Band minimum with Rashba spin–orbit coupling and a Zeeman term, in an oblique lattice with plane group p2

A spin-½ particle in the infinite plane has H = p² + 0.6 p₁σy − 0.6 p₂σx + 0.1 σz + V, where p₁ and p₂ are the components of −i∇ along ∇x and across it (on the side of ∇y), and

V = 0.6 C₁ + 0.8 C₂
C₁ = cos y
C₂ = cos(x − y)

The coordinates are the phases bᵢ·r of the cell's reciprocal basis, so ∇² = ∂x² + 0.5∂x∂y + 2∂y², with energies in units of ħ²b₁²/2m. Reciprocal vectors G = (h, j) have integer entries, and |G|² = h² + 0.5hj + 2j². Bound its least energy E₁ over all Bloch vectors. Γ is the point k = 0.

Bounds are rounded outwards (lower ones down, upper ones up), and squared distances are rounded up. Percentages come from the printed numbers.

Term by term, V ≥ v = −(0.6×1 + 0.8×1) = −1.4. First bound E₀, the least energy of p² + V, whose eigenfunction is positive and so fully symmetric.

function | t = p² | mean square
f₁ = 1 | 0 | 1
f₂ = cos x | 1 | 1/2
f₃ = cos y | 2 | 1/2
f₄ = cos(x − y) | 2.5 | 1/2
f₅ = cos(x − 2y) | 8 | 1/2
f₆ = cos(2x − 2y) | 10 | 1/2

C₁f₁ = f₃
C₂f₁ = f₄
Vf₁ = 0.6 f₃ + 0.8 f₄
C₁f₄ = (1/2) f₂ + (1/2) f₅
C₂f₄ = (1/2) f₁ + (1/2) f₆
Vf₄ = 0.4 f₁ + 0.3 f₂ + 0.3 f₅ + 0.4 f₆

Orthogonal to f₁ and f₄, p² + V ≥ t + v ≥ 1 − 1.4 = −0.4. So E = −0.451 is a lower bound if the Schur complement of p² + V − E on f₁ and f₄ is nonnegative. Each other function lowers that by at most the product of its couplings over t + v − E, which leaves [[a, b], [b, c]], with
a = 0.451 − 0.18/1.051 ≥ 0.2797
c = 1.4755 − 0.045/0.051 − 0.045/7.051 − 0.08/9.051 ≥ 0.5779
b = 0.4
As a > 0 and ac ≥ b², E₀ ≥ −0.451. From above, f₁ + u f₄ has energy (0.8 u + 1.25 u²)/(1 + 0.5 u²), and u = −0.31 gives E₀ ≤ −0.122. More functions give −0.2212 ≤ E₀ ≤ −0.2211.

Without V the least energy is min [p² − √(0.36 p² + 0.01)] = −53/450, so E₁ ≥ −1.518. Multiplying the minimizing spinor plane wave by that eigenfunction gives E₁ ≤ E₀ − 53/450 ≤ −0.338. Completing squares, H = (p₁ + 0.3σy)² + (p₂ − 0.3σx)² − 0.18 + 0.1σz + V. A gauge field, even a matrix one, can't bring the kinetic energy below that of the spinor's modulus, so this diamagnetic inequality gives E₁ ≥ E₀ − 0.18 − 0.1 ≥ −0.502. Or give a share s of p² to the spin terms and the rest to V, and add the two parts' least energies. These rows include the best of s = 0.1, 0.2, …, 0.9:

s | spin part ≥ | lattice part ≥ | E₁ ≥
0.2 | −0.456 | −0.276 | −0.732
0.4 | −0.237 | −0.362 | −0.599
0.6 | −0.167 | −0.501 | −0.668

V's symmetries, with the spin turned to match, leave 1/2 of the zone, a polygon with corners (4/31, −16/31), (−4/31, 16/31), (19/31, −14/31), (12/31, 14/31) and (12/31, −17/31). Keep 138 spinor waves, and use H ≥ p² − 0.6 |p| − 1.5 on the rest, with |p| ≥ |G| − max |k|, in a Schur complement at energy 0.7, to get a lower matrix. Cut the domain into cells, and let μ be the lower matrix's least eigenvalue at k, which is at most the lowest band there. For any point c, μ − |k − c|² is concave in k, so its least value at the corners bounds the whole cell. With rounded entries, eight triangles give E₁ ≥ −0.490:

corners | μ there | c | squared distance to c | least difference
(0, 0), (−4/31, 16/31), (6/31, 7/31) | −0.364, −0.302, −0.360 | (−0.06, 0.23) | 0.103, 0.159, 0.064 | −0.467
(4/31, −16/31), (0, 0), (8/31, −1/31) | −0.302, −0.364, −0.374 | (0.15, −0.23) | 0.168, 0.112, 0.101 | −0.476
(4/31, −16/31), (19/31, −14/31), (8/31, −1/31) | −0.302, −0.287, −0.374 | (0.24, −0.25) | 0.169, 0.183, 0.098 | −0.472
(4/31, −16/31), (19/31, −14/31), (12/31, −17/31) | −0.302, −0.287, −0.287 | (0.36, −0.49) | 0.058, 0.072, 0.007 | −0.360
(6/31, 7/31), (−4/31, 16/31), (12/31, 14/31) | −0.360, −0.302, −0.287 | (0.11, 0.35) | 0.033, 0.093, 0.112 | −0.399
(8/31, −1/31), (0, 0), (12/31, 14/31) | −0.374, −0.364, −0.287 | (0.17, 0.2) | 0.106, 0.126, 0.202 | −0.490
(8/31, −1/31), (1/2, 0), (12/31, 14/31) | −0.374, −0.357, −0.287 | (0.31, 0.17) | 0.090, 0.078, 0.176 | −0.464
(8/31, −1/31), (19/31, −14/31), (1/2, 0) | −0.374, −0.287, −0.357 | (0.43, −0.19) | 0.066, 0.147, 0.084 | −0.441

Ritz's value at about (0.239, 0.028), found by the bisection below, gives E₁ ≤ −0.374318. The slack is the distance to the best upper bound, as a share of E₀ − E₁ ≈ 0.153. Now bisect the worst cell repeatedly, each half keeping its parent's bound if that is better. Here the corner values and distances aren't rounded.

method | E₁ ≥ | slack | time
diamagnetic | −0.502 | 83% | –
sharing, s = 0.4 | −0.599 | 147% | –
three triangles | −0.831 | 298% | 52 ms
eight triangles | −0.489 | 75% | 0.2 s
30 triangles | −0.395 | 14% | 0.8 s
120 triangles | −0.37475 | 0.28% | 3.7 s
500 triangles | −0.374319 | 0.00065% | 16 s

So −0.374319 ≤ E₁ ≤ −0.374318. At Γ the band is at least −0.364, so the minimum isn't there. The spin terms gain between 1.30 and 1.31 times what they do without V. At other couplings:

spin–orbit terms times | E₀ − E₁ | without V | a near-best k
0.5 | [0.109, 0.110] | 0.100 | (0, 0)
1 | [0.153, 0.154] | 0.118 | (0.24, 0.03)
1.5 | [0.300, 0.301] | 0.215 | (0.50, 0)